Gap of the AKLT model on a decorated square lattice

Put a spin 2 on each vertex of degree 4 of the square lattice (the hubs), and 3 spins 1 along each edge. H sums, over neighbouring pairs, the projector on their highest total spin. Its unique ground state Ω has one spin-½ singlet on each bond. Bound the gap Δ on all large tori.

All bounds and ranges are rounded outwards (lower limits down, upper ones up). The percentage width comes from the printed bounds.

A star is a hub with ℓ sites on each leg. Its zero-energy states are labelled by a free spin ½ at the end of each leg. Their Gram matrix is the hub's symmetrizer, with each site multiplying its leg's σᶻ by −1/3 and σˣ, σʸ by −1/3. Normalized to mean 1, it has the eigenvalues
ℓ = 1: 64/81 (×2), 224/243 (×9), 496/405 (×5)
ℓ = 2: 6400/6561 (×2), 0.9917 (×9), 1.025 (×5)

Neighbouring stars share 2ℓ − 3 sites. Let δ be the cosine of the least nonzero angle between their zero-energy spaces, which such Gram matrices determine. The projectors P on the stars' excited states obey {P,P′} ≥ −δ(P + P′), and other pairs commute. So ΣP has a gap of at least 1 − 4δ:
ℓ | shared sites b | (1/3)ᵇ, for comparison | δ ≤ | 1 − 4δ ≥ | seconds, including any work on the star's gap below
2 | 1 | 0.333 | 0.356 | −0.424 | 0.1
3 | 3 | 0.0370 | 0.039 | 0.844 | 0.3

The star with ℓ = 1 can be diagonalized. Its lowest sectors:
Sᶻ | states | zero modes | next level ≥
0 | 71 | 6 | 0.1706
1 | 65 | 4 | 0.1706
2 | 50 | 1 | 0.1706
3 | 31 | 0 | 0.1706
4 | 15 | 0 | 0.7767
Longer legs are glued on one at a time, each sharing one site with the star. Parts with gaps e and e′, whose zero-energy spaces meet at cosine d, have a joint gap of at least [e + e′ − √((e − e′)² + 4ee′d²)]/2. A star's terms add up to at least eP, and no bond lies in more than two stars, so H ≥ (e/2)ΣP.
For ℓ = 3, a leg has e′ ≥ 0.4999. The steps have d ≤ 0.475, 0.455, 0.43, 0.389 and leave e ≥ 0.119, 0.089, 0.0698, 0.0578. So Δ ≥ 0.0578 × 0.844/2 ≥ 0.0243.

Upper bound. Act on Ω with Σ(−1)ⁱuᵢOᵢ over the spins 1 of one edge, which by symmetry gives a state orthogonal to it. On that edge and its two hubs, Ω is an unknown mixture within 16 zero-energy states, so the trial energy lies between the extreme eigenvalues of a problem of that size. Where O = Sᶻ and S⁺ share a u, only the better is listed:
O | u | trial energy
S⁺ | 1, 1, 1 | 0.377 to 0.513
S⁺ | 1, 0, 1 | 0.341 to 0.512

So the model is gapped, with 0.0243 ≤ Δ ≤ 0.512, a width of 95% of the upper bound.